The dipole moment μ_z of fulminate from energy bounds alone

Fulminate, CNO⁻, is linear, in the order C–N–O along z. It has C–N = 1.19 Å and N–O = 1.25 Å. Ĥ is the Coulomb Hamiltonian of 10 electrons (12 more are frozen) in 9 orbitals: 1π⁴ 7σ² 2π⁴ of Hartree–Fock (RHF) in aug-cc-pVDZ, and the 4 virtual combinations closest to the STO-3G space. Its rounded integrals define a finite-basis problem, not the continuum one. Energies are in mEh, with totals counted from E(RHF) = −167.115 Eh. The Fock levels are 1π −391 (48% on N), 7σ −250 (94% on C), 2π −146 (51% on O), 3π 547 (57% on C), 8σ 782 and 9σ 1409 (47% on C). Percentages are uncertified weights of orbitals on atoms and, below, of vectors in excitations i → a of the RHF determinant (only the largest are listed).

ψ is the lowest of 1386 ¹A₁ states (in C₂v), and A is the dipole moment μ_z, Σqz over all charges q, about the centre of nuclear charge (in D). Operators are projected on these states. Enclose ⟨A⟩ in ψ from the concavity of the lowest energy of Ĥ + λA, using a sharp floor under the second level and these trial states, found anew at each λ in fixed orbitals: configuration interaction truncated by excitation rank. Bounds are rounded outwards. Widths are taken from the printed bounds; other table entries, intermediate steps and diagnostics use unrounded values.

As exceptions, the worked example's bounds on ⟨A⟩, its δ, each λ* and ratios quoted in the text come from the printed numbers. The Ritz bound U is rounded up, and Temple's L down.

Shell by shell, RHF gives −7.195 (frozen electrons) − 4×1.407 (1π) + 2×7.911 (7σ) − 4×0.504 (2π) ≈ 0.98. A's spectrum lies between A₋ = −31.3 and A₊ = 44.2. With ψ as a trial state, the lowest ¹A₁ level of Ĥ + λ(A − 1) obeys E₀(λ) ≤ E₀(0) + λ(⟨A⟩ − 1). So ⟨A⟩ is enclosed by a Ritz bound U ≥ E₀(0) and Temple's L = E − σ²/(β − E) ≤ E₀(±λ), where E and σ are a trial state's mean energy and spread. β is the second level (at λ = 0, 93% 2π → 3π) rounded down, and is proved by an untimed Cholesky factorization after lifting the lowest state. λ is in mEh per D.

CISDT (280 functions) has U = −89.5. At λ = 20, L = −104.82 − 80.422²/(267 + 104.82) ≈ −122.3, so ⟨A⟩ ≥ 1 + (−122.3 + 89.5)/20 ≈ −0.7. At λ = −20, L = −118.87 − 95.070²/(182 + 118.87) ≈ −149.0, so ⟨A⟩ ≤ 1 + (−89.5 + 149.0)/20 ≈ 4.0.
λ | E | σ | β | L | ⟨A⟩
−100 | −765.8 | 127 | −553 | −841.5 | ≤ 8.6
−50 | −262.6 | 68.4 | −25 | −282.3 | ≤ 4.9
−20 | −118.9 | 95.1 | 182 | −149.0 | ≤ 4.0
−10 | −98.0 | 98.5 | 226 | −128.0 | ≤ 4.9
−5 | −92.3 | 98.1 | 243 | −121.1 | ≤ 7.4
0 | −89.5 | 96.5 | 255 | −116.6 | –
5 | −89.6 | 93.6 | 264 | −114.4 | ≥ −4.0
10 | −92.2 | 89.9 | 269 | −114.6 | ≥ −1.6
20 | −104.8 | 80.4 | 267 | −122.3 | ≥ −0.7
50 | −195.5 | 60.9 | 167 | −205.8 | ≥ −1.4
100 | −540.9 | 134 | −277 | −609.0 | ≥ −4.2

Summed over excited states, the uncertified curvature −E₀″(0) is χ = 2×2.78²/481 (47% 2π → 3π) + 2×1.16²/621 (70% 2π² → 3π²) + 2×3.74²/623 (36% 7σ → 8σ) + 2×2.40²/728 (54% 1π → 3π) + … ≈ 0.108. If the uncertainty δ = U − L(0) = 27.1 and χ stayed constant, ±λ would give a width of 2δ/λ + χλ, which is least, 4.8, at λ* = √(54.2/0.108) ≈ 22. Of the actual 4.7, rounding aside, about 47% comes from curvature, 44% from the errors of L and the rest from the error of U. Upper bounds E cannot replace L: doing so at λ = ±0.5 would claim [1.243, 1.299], and miss the true 1.310.

For each trial space, trying round λ in a range set by λ*, the excitation gap and A's spread, and with the width in units of 0.326, the distance from RHF's 0.984 to the uncertified true 1.310:
trial | dimension | ms each | δ | λ* | best λ tried | lower | upper | width
RHF | 1 | <0.1 | 540 | 100 | ±20 | −29 | A₊ | 220
CISD | 68 | 0.5 | 42 | 28 | ±20 | −2.6 | 5.6 | 25
CISDT | 280 | 5 | 27 | 22 | ±20 | −0.7 | 4.0 | 14
CISDTQ | 726 | 48 | 0.78 | 3.8 | ±5 | 0.85 | 1.73 | 2.7
CISDTQ5 | 1128 | 190 | 0.27 | 2.2 | ±2 | 1.07 | 1.56 | 1.5
CISDTQ56 | 1339 | 350 | 0.00066 | 0.11 | ±0.1 | 1.298 | 1.323 | 0.077

From CISDT to CISDTQ56, δ shrinks 41000-fold and the width 190-fold. The RHF value, 0.9844, is first excluded by CISDTQ5, and CISDTQ56 proves that correlation in this space raises ⟨A⟩ by 0.313 to 0.339 D. ⟨A⟩ is positive, as CISDTQ is the first to prove. Of the uncertified shift, 0.326, changes of occupation (chiefly 1π −0.035, 7σ −0.019, 2π −0.086, 3π +0.126 and 8σ +0.010) supply 0.402. The other −0.076 is off-diagonal, A_pq times the density matrix, with its largest terms from 2π–3π (4×3.36×0.0307 ≈ 0.41), 1π–2π (4×3.85×(−0.0205) ≈ −0.32) and 7σ–8σ (2×1.63×(−0.0476) ≈ −0.16).

Varying C–N, with new orbitals but λ kept near its best value above, CISDTQ56 gives:
C–N | RHF value | β − U | δ | λ | lower | upper
1.00 Å | 0.84 | 480 | 0.00013 | ±0.05 | 1.0238 | 1.0328
1.19 Å | 0.98 | 348 | 0.00066 | ±0.1 | 1.298 | 1.323
1.40 Å | 1.16 | 253 | 0.0036 | ±0.2 | 1.607 | 1.674
1.60 Å | 1.55 | 197 | 0.012 | ±0.5 | 2.01 | 2.15
1.90 Å | 2.84 | 141 | 0.046 | ±0.5 | 2.77 | 3.08

So ⟨A⟩ rises at each step from 1.00 Å to 1.90 Å.